Finite-size gap criteria for a qubit chain with a matrix-product ground state

On an infinite chain with the states |0⟩, |1⟩, Ω has amplitudes ⋯A(s₁)A(s₂)⋯, where
A(0) = [[1,2], [1,2]]
A(1) = [[1,1], [2,2]]
In H = Σhᵢ, each h projects 3 adjacent sites on the kernel of their density matrix in Ω. Bound the bulk gap Δ.

All bounds are rounded outwards (lower ones down, upper ones up).

The entries of A(s₁)A(s₂)A(s₃) give the 3-site states that occur in Ω:
(1,1): 9|000⟩ + 15|001⟩ + 10|010⟩ + 15|011⟩ + 6|100⟩ + 10|101⟩ + 6|110⟩ + 9|111⟩
(1,2): 18|000⟩ + 15|001⟩ + 20|010⟩ + 15|011⟩ + 12|100⟩ + 10|101⟩ + 12|110⟩ + 9|111⟩
(2,1): 9|000⟩ + 15|001⟩ + 10|010⟩ + 15|011⟩ + 12|100⟩ + 20|101⟩ + 12|110⟩ + 18|111⟩
(2,2): 18|000⟩ + 15|001⟩ + 20|010⟩ + 15|011⟩ + 24|100⟩ + 20|101⟩ + 24|110⟩ + 18|111⟩
They span 4 of 8 dimensions. Products of length 2 span all 2×2 matrices and 3 sites have exactly 4 zero-energy states. So on any longer stretch those differ only by their end indices, and Ω is the infinite chain's only one. The range of h is the orthogonal complement, spanned by these orthogonal vectors (squared norms in brackets):
φ₁ = 10|000⟩ − 9|010⟩ (181)
φ₂ = |001⟩ − |011⟩ (2)
φ₃ = |100⟩ − |110⟩ (2)
φ₄ = 9|101⟩ − 10|111⟩ (181)

H² is H plus anticommutators, and only those of overlapping terms can be negative. Projectors obey {h₁,h₂} ≥ −c(h₁ + h₂), where c² is the largest eigenvalue x < 1 of h₁h₂. Its distinct blocks with such an x above 0, with the inner products of the unnormalized vectors:
φ₁|0⟩, φ₂|0⟩ against |0⟩φ₁, |0⟩φ₃: [[100,−9], [−9,1]]; (131044x − 361)(x − 1) = 0; x = 361/131044
So c ≤ 19/362, and likewise 0 at distance 2: H² ≥ (1 − 2Σc)H gives Δ ≥ 162/181.

Finite-size criteria. Let εₘ be the least nonzero level of m consecutive terms. Here ε₉ ≥ 0.9001, so for weights wⱼ the translates of (Σwⱼhⱼ)² sum to at least ε₉(Σwⱼ)²H/9, by Cauchy–Schwarz. That sum counts the products of terms n apart with weight qₙ = Σwⱼwⱼ₊ₙ. Compared with q₂H², it lacks only products of commuting terms, which are ≥ 0, and h² = h and {h,h′} ≤ h² + h′² bound its excess.
Knabe's flat weights: w = (1, 1, 1, 1, 1, 1, 1, 1, 1), q = (9, 8, 7, 6, 5, 4, 3, 2, 1), so 7H² + 4H ≥ (9²/9)·0.9001H, and Δ ≥ 0.585.
Gosset and Mozgunov's j(m + 1 − j): w = (9, 16, 21, 24, 25, 24, 21, 16, 9), q = (3333, 3168, 2772, 2240, 1659, 1104, 634, 288, 81), so 2772H² + 1353H ≥ (165²/9)·0.9001H, and Δ ≥ 0.494.

The transfer map E(X) = ΣA(s)XA(s)ᵀ is [[2,3,3,5], [3,4,4,6], [3,4,4,6], [5,6,6,8]] on X₁₁,X₁₂,X₂₁,X₂₂. From (x + 1)x²(x − 19) = 0 its top eigenvalue is λ = 19, with left eigenvector L = [[7,9], [9,13]] and right R = [[7,9], [9,13]]. The next in modulus is −1, so the correlation length is 0.340.

Upper bound. Superpose, with phases zˣ = e^(ikx), the states in which site x has B in place of A, where B(0) = e₁₂, B(1) = 0 in matrix units eᵢⱼ. A term of H feels only the copies with B under it, and each φ contributes:
φ | N = ⟨φ|BAA + zABA + z²AAB⟩ | tr(N†LNR)/‖φ‖²
φ₁ | (−6+10z)e₁₁ + (−12+20z−15z²)e₁₂ + 10ze₂₁ + (20z−15z²)e₂₂ | 2741 − 3212 cos k + 556.9 cos 2k
φ₂ | (−1+2z)e₁₁ + (−1+2z)e₁₂ + 2ze₂₁ + 2ze₂₂ | 3021 − 1216 cos k
φ₃ | ze₁₁ + (2z−z²)e₁₂ + 2ze₂₁ + (4z−2z²)e₂₂ | 5130 − 3325 cos k
φ₄ | 18ze₁₁ + 18ze₁₂ + 36ze₂₁ + 36ze₂₂ | 6462
The sum 17354 − 7753 cos k + 556.9 cos 2k, over λ³tr(LR) = 2606420, is the energy per site: 0.009846 at k = π. Less their component 28/361 along Ω, copies 0,1,2,3 sites apart overlap by 0.00659, −0.00193, 0.000215, −0.0000113, and the Fourier sum of all overlaps is the squared norm per site, 0.01091. So Δ ≤ 0.903. The single mode Σₓe^(ikx)(Oₓ − ⟨O⟩)Ω with O = |0⟩⟨0| and k = π gives 162/181. Optimizing B on 1, 2, 3, 4, 5, 6 sites (4, 8, 16, 32, 64, 128 parameters, 0.09 s) gives Δ ≤ 162/181, 162/181, 162/181, 162/181, 162/181, 162/181 at k = π.

The lower bounds from each length follow. A semidefinite program also finds a γ for which H² − γH splits into positive m-term pieces and positive distant products, so Δ ≥ γ.
m | largest matrix | εₘ ≥ | Knabe | Gosset–Mozgunov | unknowns in the program | γ | seconds
3 | 8 | 0.9257 | none | none | 24 | 0.895027 | 0.02
4 | 16 | 0.9150 | none | none | – | not run | <0.01
5 | 32 | 0.9090 | 0.181 | none | – | not run | <0.01
6 | 64 | 0.9054 | 0.3581 | 0.149 | – | not run | 0.01
7 | 128 | 0.9030 | 0.4642 | 0.316 | – | not run | 0.04
8 | 256 | 0.9013 | 0.535 | 0.422 | – | not run | 0.2
9 | 512 | 0.9001 | 0.585 | 0.494 | – | not run | 0.8

So Δ = 162/181 exactly.

Multiplying A(0) by t and rebuilding h gives these brackets, from γ on 3 terms and B on 5 sites:
t | correlation length | Δ
1/3 | 0.256 | 0.959 to 0.960
1/2 | 0.298 | 0.930 to 0.931
1 | 0.340 | 0.895 to 0.896
2 | 0.298 | 0.930 to 0.931
3 | 0.256 | 0.959 to 0.960